Hydrogen in a spherical cavity with a harmonic potential: Temple and Lehmann bounds

In atomic units, H = −½∇² − 1/r + 0.00125r² acts in the 3D continuum region r < 10, with ψ = 0 at r = 10. Enclose E, the second level with ℓ = 1. Levels are counted within that sector.

Bounds, including intermediate ones, are rounded outwards (lower ones down, upper ones up). Gaps and percentages come from the printed numbers.

If E < ρ ≤ E₃, the third level, then (H − E)(H − ρ) ≥ 0. That gives Temple's E ≥ ⟨H⟩ − variance/(ρ − ⟨H⟩) whenever ⟨H⟩ < ρ. The term 0.00125r² is at least 0. Removing the wall at r = 10 lowers every level, to the Coulomb level n = 1 + 3 = 4, so E₃ ≥ −1²/(2·4²) = −0.03125. A share 0.46 of the kinetic energy holds −1/r above its level n = 2, −0.125/0.46. The other 0.54 sees the empty cavity, whose third level exceeds 0.5944, so E₃ ≥ 0.54·0.5944 − 0.125/0.46 ≥ 0.04923. The tangent 1/r ≤ 1/r² + 1/4 turns the empty cavity's Bessel order 3/2 into 1/2. That function's third positive zero exceeds 9.424, so E₃ ≥ 9.424²/200 − 1/4 ≥ 0.1940. Rounding down, take ρ = 0.19.

Put r = 10x and write the radial function as r f(x). On 0 < x < 1,
  Hf = [−x f″ − 4f′ − (20 − 25x³)f]/(200x).
The measure is x⁴ dx, and f needs f(1) = 0. The first four basis functions are
  f₁ = 1 − x,  Hf₁ = −(2/25)/x + 1/10 + (1/8)x² − (1/8)x³
  f₂ = x − x²,  Hf₂ = −(1/50)/x − 1/20 + (1/10)x + (1/8)x³ − (1/8)x⁴
  f₃ = x² − x³,  Hf₃ = −1/20 − (1/100)x + (1/10)x² + (1/8)x⁴ − (1/8)x⁵
  f₄ = x³ − x⁴,  Hf₄ = −(9/100)x + (1/25)x² + (1/10)x³ + (1/8)x⁵ − (1/8)x⁶
i, j | ⟨fᵢ, fⱼ⟩ | ⟨fᵢ, Hfⱼ⟩ | ⟨Hfᵢ, Hfⱼ⟩
1, 1 | 1/105 | −43/252000 | 1873/13860000
1, 2 | 1/168 | 31/504000 | 6719/55440000
2, 2 | 1/252 | 251/1386000 | 3083/24024000
1, 3 | 1/252 | 37/277200 | 420551/3603600000
2, 3 | 1/360 | 29/138600 | 490969/3603600000
3, 3 | 1/495 | 811/3603600 | 5003/32760000
1, 4 | 1/360 | 83/554400 | 3238/28153125
2, 4 | 1/495 | 493/2402400 | 42743/300300000
3, 4 | 1/660 | 491/2252250 | 317243/1921920000
4, 4 | 1/858 | 213/1001000 | ≈1.82681514e-4

The 2×2 secular equation 1320000ε² − 176240ε − 19383 = 0 has roots −0.071592 and 0.20511 (rounded up), so E ≤ 0.20511.
The 3×3 secular equation ε³ − 0.599913ε² − 2.88462e-4 ε + 0.00556433 ≈ 0 has roots −0.090015, 0.10584 and 0.58410 (rounded up), so E ≤ 0.10584. Lehmann's vector, which maximizes the Temple bound, is near
  f = 5f₁ − 15f₂ + 9f₃ = 5 − 20x + 24x² − 9x³,
  Hf = −(1/10)/x + 4/5 − (159/100)x + (61/40)x² − (5/2)x³ + 3x⁴ − (9/8)x⁵,
with ⟨H⟩ = 904/7995 ≈ 0.1131 and variance 0.005357. Subtracting 0.005357/0.0769 ≈ 0.0697 gives E ≥ 0.0434.
The 4×4 secular equation ε⁴ − 1.55780ε³ + 0.431140ε² + 0.0132578ε − 0.00386647 ≈ 0 has roots −0.093384, 0.094471, 0.36901 and 1.1878 (rounded up), so E ≤ 0.094471. Lehmann's vector is near
  f = 13f₁ − 52f₂ + 61f₃ − 23f₄ = 13 − 65x + 113x² − 84x³ + 23x⁴,
  Hf = 17/20 − (187/50)x + (1361/200)x² − (417/40)x³ + (113/8)x⁴ − (21/2)x⁵ + (23/8)x⁶,
with ⟨H⟩ = 57691/609400 ≈ 0.094669 and variance 2.374e-4. Subtracting 2.374e-4/0.09533 ≈ 0.002490 gives E ≥ 0.09217.

More polynomials close the gap, which is given relative to Δ = E₃ − E ≈ 0.267:
functions | Ritz upper | Temple with Ritz's vector | Lehmann lower | gap/Δ | seconds
2 | 0.206 | no bound | no bound | – | 0.001
3 | 0.106 | −0.070 | 0.045 | 0.23 | 0.004
4 | 0.0945 | 0.0880 | 0.0924 | 0.0079 | 0.004
5 | 0.09436 | 0.09344 | 0.09385 | 0.0019 | 0.006
7 | 0.0943289 | 0.0943271 | 0.0943277 | 4.5e-6 | 0.009
9 | 0.09432881907 | 0.09432881751 | 0.09432881858 | 1.8e-9 | 0.02

The lower bound that each floor gives, with four functions (the last is min Hψ/ψ for a polynomial with two nodes):
floor | ρ | Lehmann
free atom | −0.03125 | no bound
shared kinetic energy | 0.04923 | no bound
inverse-square tangent | 0.194 | 0.09256
local energy | 0.361 | 0.09427
At ρ = 0.19, raising the lower bound from 0.0924 to 0.09432881858 closes 92% of the 4-function gap.

Local-energy bounds on the same level with ∂ψ/∂r = −σψ at r = 10:
σ | lower | upper
0 | 0.01563 | 0.01564
0.1 | 0.02935 | 0.02936
1 | 0.07239 | 0.07240
∞ (ψ = 0) | 0.09432 | 0.09433